Exactly solvable pieces for the spin-1 Heisenberg model on a partly triangle-decorated star lattice, J = (1, 1, 1)

Spins 1 sit on the infinite star lattice with an extra site joined to both ends of each bond of one kind. Its 2D cell has nine sites (A1 to A6, B1 to B3), and A6(0,−1) is A6 shifted by (0,−1) cells. Each cell's 15 bonds form three symmetry classes:
class 1, J₁ = 1: A1–A2, A1–A3, A2–A3, A4–A5, A4–A6, A5–A6 (original bonds, making triangles)
class 2, J₂ = 1: A1–A6(0,−1), A2–A5(−1,0), A3–A4 (original bonds, making dimers)
class 3, J₃ = 1: A1–B2, A2–B3(−1,0), A3–B1, A4–B1, A5–B3, A6–B2(0,1) (making three-site paths)
H = Σ J Sᵢ·Sⱼ counts each bond once, with ħ = 1. Bound the ground-state energy per site, e.

Decimal bounds are rounded outwards (lower ones down, upper ones up). Gaps and percentages come from the printed numbers.

Let cₖ be the mean of ⟨S·S⟩ over class k. The classes have 2/3, 1/3 and 2/3 bonds per site, so e = (2/3)c₁ + (1/3)c₂ + (2/3)c₃. An operator inequality on a small piece, averaged over its symmetry copies, constrains c₁, c₂ and c₃ in any state. Minimizing e under such constraints gives a lower bound. A piece's sites are numbered as listed, and a sum of spins shares its letter with its quantum number.

Single bonds allow −2 ≤ c₁, c₂, c₃ ≤ 1, so e ≥ −10/3, with the optimum c = (−2, −2, −2).

Stars.
(a) On the two-arm star {B1, A3, A4}, K = S₂+S₃ and T = S₁+K give S₁·K = (1/2)T(T+1) − (1/2)K(K+1) − 1, with minimum −3 at (K, T) = (2, 1) (next −2 at (1, 0), then −1 at (1, 1) and (2, 2)). Its two bonds of class 3 give 2c₃ ≥ −3, which the last optimum's −4 violates.
(b) On the four-arm star {A1, A2, A3, B2, A6(0,−1)}, K = S₂+S₃+S₄+S₅ and T = S₁+K give S₁·K = (1/2)T(T+1) − (1/2)K(K+1) − 1, with minimum −5 at (K, T) = (4, 3) (next −4 at (3, 2), then −3 at (2, 1)). Its bonds 1–2, 1–3 (class 1), 1–5 (class 2) and 1–4 (class 3) give 2c₁ + c₂ + c₃ ≥ −5, which the last optimum's −8 violates.
By (a) and (b), e = (1/6)(2c₃) + (1/3)(2c₁ + c₂ + c₃) ≥ −1/2 − 5/3 = −13/6, now at c = (−1, −3/2, −3/2).

Simplices.
(c) On the triangle {A1, B2, A6(0,−1)}, T = S₁+S₂+S₃ gives S₁·S₂ + S₁·S₃ + S₂·S₃ = (1/2)T(T+1) − 3, with minimum −3 at T = 0 (next −2 at 1, then 0 at 2). Its bonds 1–3 (class 2) and 1–2, 2–3 (class 3) give c₂ + 2c₃ ≥ −3, which the last optimum's −9/2 violates.
(d) The triangle {A1, A2, A3} has the levels of (c). Its three bonds of class 1 give 3c₁ ≥ −3, which the last optimum's −3 just meets.
By (c) and (d), e = (1/3)(c₂ + 2c₃) + (2/9)(3c₁) ≥ −1 − 2/3 = −5/3, now at c = (−1, −2, −1/2).

Pieces with weighted inner bonds.
(e) On the triangle {B1, A3, A4}, K = S₂+S₃ and T = S₁+K give 2S₁·K + S₂·S₃ = T(T+1) − (1/2)K(K+1) − 4, with minimum −5 at (K, T) = (1, 0) and (2, 1) (next −3 at (1, 1), then −2 at (0, 1)). Its bonds 2–3 (class 2) and 1–2, 1–3 (class 3), counted with their weights, give c₂ + 4c₃ ≥ −5, which the last optimum's −4 satisfies.
(f) On the bow tie {A1, A2, A3, B2, A6(0,−1)}, K = S₂+S₃, L = S₄+S₅, M = K+L and T = S₁+M give 2S₁·M + S₄·S₅ + S₂·S₃ = T(T+1) − M(M+1) + (1/2)L(L+1) + (1/2)K(K+1) − 6, with minimum −8 at (K, L, M, T) = (1, 1, 2, 1), (1, 2, 3, 2) and (2, 2, 4, 3) (next −7 at (0, 1, 1, 0) and (0, 2, 2, 1)), up to swapping like groups of sites. Its bonds 1–2, 1–3, 2–3 (class 1), 1–5 (class 2) and 1–4, 4–5 (class 3), counted with their weights, give 5c₁ + 2c₂ + 3c₃ ≥ −8, which the last optimum's −21/2 violates.
By (e) and (f), e = (1/15)(c₂ + 4c₃) + (2/15)(5c₁ + 2c₂ + 3c₃) ≥ −1/3 − 16/15 = −7/5, now at c = (−3/5, −1, −1).

Trial states give upper bounds.
Point the spins in a plane, with A1 at 0°, A2 at 120°, A3 at 240°, A4 at 0°, A5 at 240°, A6 at 120°, B1 at 120°, B2 at 240°, B3 at 0° in every cell. Then c₁ = cos 120°, c₂ = cos 120° and c₃ = cos 120°, so e ≤ −5/6 < −0.8333.
Or isolate the two-arm star {A1, A2, B2} and the bonds {A3, B1}, {A4, A6} and {A5, B3}, repeated in every cell. Rotation-averaged ground states make all other bonds vanish. On {A1, A2, B2}, the levels are those of (a). So e ≤ (−3 − 3 × 2)/9 = −1.

Each row keeps the pieces above it, except in the last column. Gaps run from the exact fractions above to the −1 of the product of pieces, relative to its magnitude.
pieces added | inequalities kept for these pieces (the strongest for each left side) | e ≥ | gap | e ≥ from these and single bonds
single bonds | 6 | −3.3334 | 233% | −3.3334
stars | 9 | −2.1667 | 117% | −2.1667
simplices | 2 | −1.6667 | 67% | −1.6667
pieces with weighted inner bonds | 35 | −1.4000 | 40% | −1.4000
Of the inequalities kept in all rows together, 40 aren't printed above, as no bound in the table needs them.

So −1.4000 ≤ e ≤ −1.0000. With e ≤ −1, the inequalities above force −1.000 ≤ c₁ ≤ 0.000; −1.500 ≤ c₃ ≤ 0.500.

Varying J₂ alone also uses:
  2c₂ + 2c₃ ≥ −4, from weights 2 (2–3) and 1 (1–2, 1–3) on the triangle {B1, A3, A4}
  5c₁ + 2c₃ ≥ −7, from weights 2 (1–2, 1–3, 1–4) and 1 (3–4) on the tailed triangle {A1, B2, A2, A3}
  5c₁ + 2c₂ ≥ −7, from weights 2 (1–2, 1–3, 1–4) and 1 (3–4) on the tailed triangle {A1, A6(0,−1), A2, A3}
  5c₁ + 2c₂ + 4c₃ ≥ −9, from weights 2 (1–2, 1–3, 1–4, 1–5, 4–5) and 1 (2–3) on the bow tie {A1, A2, A3, B2, A6(0,−1)}
The bound is then a broken line:
J₂ | optimal c | e ≥
0 to 3/10 | (−4/5, 1, −3/2) | −23/15 + (1/3)J₂
3/10 to 9/10 | (−13/15, 1/3, −4/3) | −22/15 + (1/9)J₂
9/10 to 8/5 | (−3/5, −1, −1) | −16/15 − (1/3)J₂
8/5 to 2 | (−11/15, −5/3, −1/3) | −32/45 − (5/9)J₂